Anharmonic zero-point energy of TeBr₂

In dimensionless normal coordinates q ∈ ℝ³, without rotational and Coriolis terms, model TeBr₂ by H = Σωᵢ(pᵢ² + qᵢ²)/2 + V₃ + V₄ + 0.002Σqᵢ⁶, with pᵢ = −i∂ᵢ. In cm⁻¹, ω₁ = 251 (Te–Br stretch), ω₂ = 244 (Te–Br stretch) and ω₃ = 80 (bend), and

V₃ = −5.8q₁³ − 2.8q₁²q₃ − 20q₁q₂² + 2.6q₁q₃² − 1.3q₃³,
V₄ = 0.13q₁⁴ + 1.3q₁²q₂² − 0.42(q₁²q₃² + q₂²q₃²) + 0.26q₂⁴ + 0.11q₃⁴.

These are the leading terms, rounded, of a fit to B3LYP/def2-TZVPP gradients, and the sextic wall is added by hand. Bound the lowest eigenvalue E. All claims are about this model, not about experiment.

Bounds, including any figure marked "at least", are rounded outwards (lower ones down, upper ones up), and the threshold for t is rounded up. Widths and percentages come from the printed numbers.

The wall is needed. Without it, the potential along q = t(1, 0, 1) is 165.5t² − 7.3t³ − 0.18t⁴, negative beyond t = 16.3, so a wave packet moved out there has arbitrarily low energy.

The harmonic ground state has energy 287.5, plus ¾(0.13 + 0.26 + 0.11) + ¼(1.3 − 0.84) = 0.49 from V₄ and 0.01125 from the wall. So E ≤ 288.00125. At second order, V₃'s mean slopes lower this by 17.4²/502 + 3.35²/160 = 0.6732, and its three-quantum states by 0.1816 (0.1353 from q₁q₂²). The result, 287.1465, is no bound.

For polynomials Wᵢ(q), ‖(∂ᵢ + Wᵢ)ψ‖² ≥ 0 says that pᵢ² ≥ ∂ᵢWᵢ − Wᵢ². So E ≥ L if the potential plus Σωᵢ(∂ᵢWᵢ − Wᵢ²)/2 − L is a sum of squares. A semidefinite program finds W and Gram matrices of sizes 13 and 7, which are then made exact and checked. The slack is the distance from L to the best upper bound, 287.1503, relative to the 0.851 by which the harmonic state lies above that.

terms in Wᵢ | coefficients | L | slack | time
linear | 7 | 227.0 | 7070% | 100 ms
linear, and qᵢ², qᵢ³ | 12 | 270.0 | 2020% | 100 ms
any quadratic (without qᵢ³) | 17 | 285.2 | 229% | 90 ms
cubic in qᵢ and one other mode | 30 | 287.101 | 5.8% | 90 ms
any cubic | 33 | 287.102 | 5.7% | 100 ms

Ritz's method gives E ≤ 287.330 with up to 2 quanta (10 states), 287.1505 with up to 4 quanta (35 states) and 287.1503 with up to 6 quanta (84 states). Up to 14 quanta change none of these digits.

The last certificate's largest terms are

W₁ ≈ 0.9992q₁ − 0.0473 − 0.027q₂² − 0.0231q₁² − 0.0083q₁q₃
W₂ ≈ 0.9999q₂ − 0.0539q₁q₂ + 0.0016q₂q₃ + 0.0011q₁²q₂ + 0.0007q₂³
W₃ ≈ 1.0007q₃ − 0.0268 − 0.0161q₃² + 0.0127q₁q₃ − 0.0091q₁²

To first order, −20q₁q₂² calls for 2·(−20)/739 = −0.054 as the coefficient of q₁q₂ in W₂; the optimum has −0.054. The dual program is a relaxation: it minimizes the energy over moments of q that obey just these inequalities. The next table gives the fall in L when one Wᵢ alone is kept linear, and uncertified moments for linear W / cubic W / the best Ritz state.

mode | loss | ⟨q⟩ | ⟨q²⟩ | ⟨q⁴⟩
1 (251) | 16 | 0.031 / 0.069 / 0.069 | 0.651 / 0.507 / 0.507 | 33.00 / 0.71 / 0.78
2 (244) | 5.5 | 0 | 0.626 / 0.502 / 0.502 | 34.85 / 0.67 / 0.76
3 (80) | 1.6 | 0.039 / 0.042 / 0.042 | 0.640 / 0.503 / 0.503 | 29.67 / 0.76 / 0.76

Of the first row's slack, the second row (one-mode terms) removes 71%, and the fourth (those and pairs of modes) 99.918%. For this model of TeBr₂, 287.102 ≤ E ≤ 287.1503, a width of 0.017% of E. The harmonic value 287.5 is too high by at least 0.34, and the second-order one is not excluded. With the wall raised from 0.002, the same methods give [287.140, 287.174] (width 0.034) at 0.006 and [287.199, 287.255] (width 0.056) at 0.02.

Gaps and ratios use the printed bounds unless stated. Intermediate decimals and uncertified values are each rounded from full precision, but the second-order result uses the printed terms. The final lower bound is the row 'any cubic', and needs its whole certificate, not just the terms printed.